Diffusion coefficient of an exclusion process with longer or concerted jumps

Each site of an infinite chain is empty (0) or holds a particle (1). Strings of adjacent sites change at these rates:
0100 ⇌ 0010: 1 both ways
0101 ⇌ 0011: 2 both ways
1100 ⇌ 1010: 2 both ways
1101 ⇌ 1011: 1 both ways
1010 ⇌ 0101: 2 both ways
In equilibrium the sites are independent, and 0, 1 have probabilities 1/3, 2/3. Particles are conserved, so there is no gap: if nothing else is conserved, hydrodynamics predicts that a wave of small wave number k relaxes at the rate Dk². Bound the Green–Kubo coefficient D.

Bounds are rounded outwards (lower ones down, upper ones up). Percentages come from the printed bounds, and the one after “at least” is rounded down.

The density is 2/3, and the particle number's variance per site is χ = 2/9. By the Varadhan–Spohn formula, Dχ is the infimum of ΣPc(d + δG)². The sum is over the forward moves, of probability P, rate c and particle displacement d, and δG is the change in any weighted count G of local patterns. G = 0 gives Dχ ≤ (2/81) + (4/81)(2) + (4/81)(2) + (8/81) + (4/81)(2)(4) = 58/81, so D ≤ 29/9.

Upper bounds. Let N count a pattern, with * for any site. Scaling one count optimally removes b²/A, where b = ΣPc·d·δG and A = ΣPc·δG². For G = N(1*11) − N(11*1), the flux Pc splits by (d, δG) as (1, −1): 640/6561, (1, 0): 1154/6561, (1, 1): 272/6561, (1, 2): 40/6561, (2, 0): 392/6561, (2, 1): 224/6561, (2, 2): 32/6561. The distinct gains from a pattern of up to 4 sites that contains no 0, alone or less its mirror image:
G | b | A | D ≤
N(1*11) | 16/729 | 128/729 | 3.210
N(1*11) − N(11*1) | 32/729 | 1424/6561 | 3.183

Lower bounds. Take other reversible rates a, of either sign, on the same moves, such that forward minus backward rates in a window equal h(window less its last site) − h(window less its first). Then ΣPa·δG = 0 for every G, and Cauchy–Schwarz gives Dχ ≥ (ΣPad)²/Σ(Pa²/c).
With each rule padded to 4 sites, take a = 1 for 0100→0010, 5 for 0101→0011, 5 for 1100→1010, 2 for 1101→1011, 7 for 1010→0101. Then h = [*1*] + 4[*11] + 3[1*1] + 4[11*] − 7[111], where brackets test a pattern. So Dχ ≥ (38/27)²/(232/81), and D ≥ 361/116.
With each rule padded to 6 sites, take a = 6 for 001000→000100, 4 for 001001→000101, 4 for 101000→100100, 2 for 101001→100101, 12 for 001010→000110, 13 for 001011→000111, 10 for 101010→100110, 11 for 101011→100111, 12 for 011000→010100, 10 for 011001→010101, 13 for 111000→110100, 11 for 111001→110101, 3 for 011010→010110, 4 for 011011→010111, 4 for 111010→110110, 5 for 111011→110111, 17 for 010100→001010, 18 for 010101→001011, 18 for 110100→101010, 19 for 110101→101011. Then h = 6[**1**] − 2[**1*1] + 6[**11*] + 3[**111] + 2[*1**1] + 9[*1*1*] − 2[*1*11] + 6[*11**] − 14[*111*] − [*1111] + 2[1**1*] − 2[1*1**] − [1*1*1] + [1*111] − 2[11*1*] − [11*11] + 3[111**] + [111*1] − [1111*]. So Dχ ≥ (836/243)²/(12338/729), and D ≥ 3.146.

Optimizing over all patterns, or all such rates, within a window:
sites | independent choices of a | D ≥ | D ≤ | seconds
2 | – | – | 3.223 | <0.01
3 | – | – | 3.223 | <0.01
4 | 3 | 3.117 | 3.1823 | <0.01
5 | – | – | 3.1803 | 0.01
6 | 6 | 3.149 | 3.1788 | 0.07
7 | – | – | 3.17858 | 0.4
8 | 16 | 3.1738 | 3.17849 | 2
10 | 54 | 3.17762 | – | 1

So 3.17762 ≤ D ≤ 3.17849, a width of 0.027% of the upper bound. The uncorrelated estimate G = 0 is too high by at least 1.3%. With the same rates at other densities (a on 8 sites, G on 7):
density | bound from G = 0 | D ≥ | D ≤
2/11 | 2.488 | 2.466 | 2.468
2/5 | 3.400 | 3.343 | 3.350
6/7 | 2.225 | 2.210 | 2.212
18/19 | 1.499 | 1.496 | 1.497